How many s, p, d and f electrons does Th⁵³⁺ have?

Th⁵³⁺ (rubidium-like thorium) has 37 electrons and a fixed nucleus, with H = Σᵢ(−½∇ᵢ² − 90/rᵢ) + W (continuum, nonrelativistic, atomic units), where W sums 1/rᵢⱼ over 666 pairs. Let n count the electrons with orbital angular momentum l. Bound ⟨n⟩ in an exact ground state, of energy E.

Bounds are rounded outwards (lower ones down, upper ones up). The gap and percentages come from the printed numbers.

The Hartree–Fock determinant [Kr] 4d ²D gives E ≤ −22255. So for any number t, a lower bound L on H + tn gives, in the ground state, t⟨n⟩ ≥ L − E ≥ L + 22255. Smearing the 37 electrons to Gaussians of width s lowers their repulsion, and their difference from a screening charge (charges q shaped like exp(−r²/a²)) has a positive Coulomb energy. Dropping that square gives Onsager's inequality W ≥ Σᵢu(rᵢ) − D, with u(r) = maxₛ[Σq erf(r/√(a² + s²))/r − 1/(√(2π)s)] and D = ΣΣqq′/√(π(a² + a′²)). That leaves independent electrons, whose lowest levels we add up. At t = 0, (q, a) = (1.6, 0.016), (5.8, 0.044), (17.5, 0.12), (12, 0.28) gives D ≤ 4105.06 (the unrounded sum of self-energies near 63.8, 305, 1018, 205 and cross terms near 224, 261, 77.2, 896, 277, 778). At a few radii, with one term for each Gaussian and the smeared electron's self-energy last, adding the terms as rounded:

r | best s | u(r) | screened charge 90 − ru
0.01 | 0.012 | 83 + 141 + 163 + 48 − 33 = 402 | 86.0
0.02 | 0.014 | 65 + 133 + 162 + 48 − 28 = 380 | 82.4
0.05 | 0.023 | 31.6 + 98.1 + 153.0 + 47.7 − 17.3 = 313.1 | 74.3
0.1 | 0.037 | 16.0 + 57.2 + 129.5 + 46.0 − 10.8 = 237.9 | 66.2
0.2 | 0.068 | 8.0 + 29.0 + 84.0 + 40.4 − 5.9 = 155.5 | 58.9
0.5 | 0.19 | 3.20 + 11.60 + 34.94 + 23.12 − 2.10 = 70.76 | 54.6
1 | 0.44 | 1.60 + 5.79 + 17.47 + 11.92 − 0.91 = 35.87 | 54.1

Lower bounds on the filled levels of −½∇² − 90/r + u are 1s² −3662.96, 2s² −725.53, 2p⁶ −706.98, 3s² −257.27, 3p⁶ −248.36, 3d¹⁰ −231.74, 4s² −125.65, 4p⁶ −121.54, 4d −114.15, so E ≥ −18435.65 − 4105.06 ≥ −22541. That gap, 286 or 1.3% of the upper bound's size, gets divided by t, so t can't be small, while a large t distorts the atom.

The term tn shifts every level of one l by t, so t > 0 bounds the count from below and t < 0 from above. Each time the screening is refitted and the levels are refilled. An l that the determinant leaves empty is only lowered. The table has the best t of a round series, and, if that gives information, a smaller and a larger one.

l | t | L | count
s | 70 | −22098 | ≥ 2.2
s | 150 | −21631 | ≥ 4.1
s | 300 | −21031 | ≥ 4.0
s | −50 | −22954 | ≤ 14.0
s | −100 | −23524 | ≤ 12.7
s | −200 | −25022 | ≤ 13.9
p | 70 | −21657 | ≥ 8.5
p | 150 | −20750 | ≥ 10.0
p | 300 | −19850 | ≥ 8.0
p | −70 | −23861 | ≤ 23.0
p | −150 | −25541 | ≤ 22.0
p | −300 | −29785 | ≤ 25.1
d | 50 | −22032 | ≥ 4.4
d | 100 | −21532 | ≥ 7.2
d | 200 | −21198 | ≥ 5.2
d | −70 | −23803 | ≤ 22.2
d | −150 | −25339 | ≤ 20.6
d | −300 | −29109 | ≤ 22.9
f | −50 | −22839 | ≤ 11.7
f | −100 | −23289 | ≤ 10.4
f | −200 | −24644 | ≤ 12.0

With the s levels lowered by 100, (q, a) = (2, 0.017), (7.4, 0.053), (19.7, 0.14), (7.5, 0.59) gives D ≤ 3773.47 and, per electron, the lower bounds 1s² −3774.41, 2s² −836.20, 2p⁶ −717.90, 3s² −366.70, 3p⁶ −257.95, 3d¹⁰ −241.60, 4s² −232.29, 5s² −178.02, 6s² −151.28, 7s² −136.31, 4p −128.29, so H + tn ≥ −19749.81 − 3773.47 ≥ −23524. Compared with t = 0, the filling has 2 more in 5s, 2 more in 6s and 2 more in 7s, with 5 fewer in 4p and 1 fewer in 4d. Hence the s count is ≤ (−23524 + 22255)/(−100) ≤ 12.7.

With the p levels lowered by 150, (q, a) = (1.8, 0.017), (6.5, 0.048), (19, 0.13), (9.4, 0.35) gives D ≤ 3984.35 and, per electron, the lower bounds 1s² −3667.82, 2p⁶ −860.91, 2s² −729.39, 3p⁶ −401.74, 4p⁶ −273.72, 3s² −260.58, 3d¹⁰ −235.23, 5p³ −223.45, so H + tn ≥ −21556.45 − 3984.35 ≥ −25541. Compared with t = 0, the filling has 3 more in 5p, with 2 fewer in 4s and 1 fewer in 4d. Hence the p count is ≤ (−25541 + 22255)/(−150) ≤ 22.0.

With the d levels lowered by 150, (q, a) = (1.8, 0.017), (6.5, 0.049), (15.6, 0.12), (13, 0.27) gives D ≤ 4097.04 and, per electron, the lower bounds 1s² −3664.67, 2s² −725.59, 2p⁶ −707.12, 3d¹⁰ −381.93, 4d¹⁰ −264.11, 3s² −257.51, 3p⁵ −248.63, so H + tn ≥ −21241.81 − 4097.04 ≥ −25339. Compared with t = 0, the filling has 9 more in 4d, with 1 fewer in 3p, 2 fewer in 4s and 6 fewer in 4p. Hence the d count is ≤ (−25339 + 22255)/(−150) ≤ 20.6.

Taking the best rows, and that each count lies between 0 and 37:

l | determinant | certified
s | 2 + 2 + 2 + 2 | 4.1 to 12.7
p | 6 + 6 + 6 | 10.0 to 22.0
d | 10 + 1 | 7.2 to 20.6
f | 0 | 0.0 to 10.4

The lower bounds account for 21.3 of the 37 electrons, or 58%. The table shows a positive mean count for s, p and d, and leaves that open for f.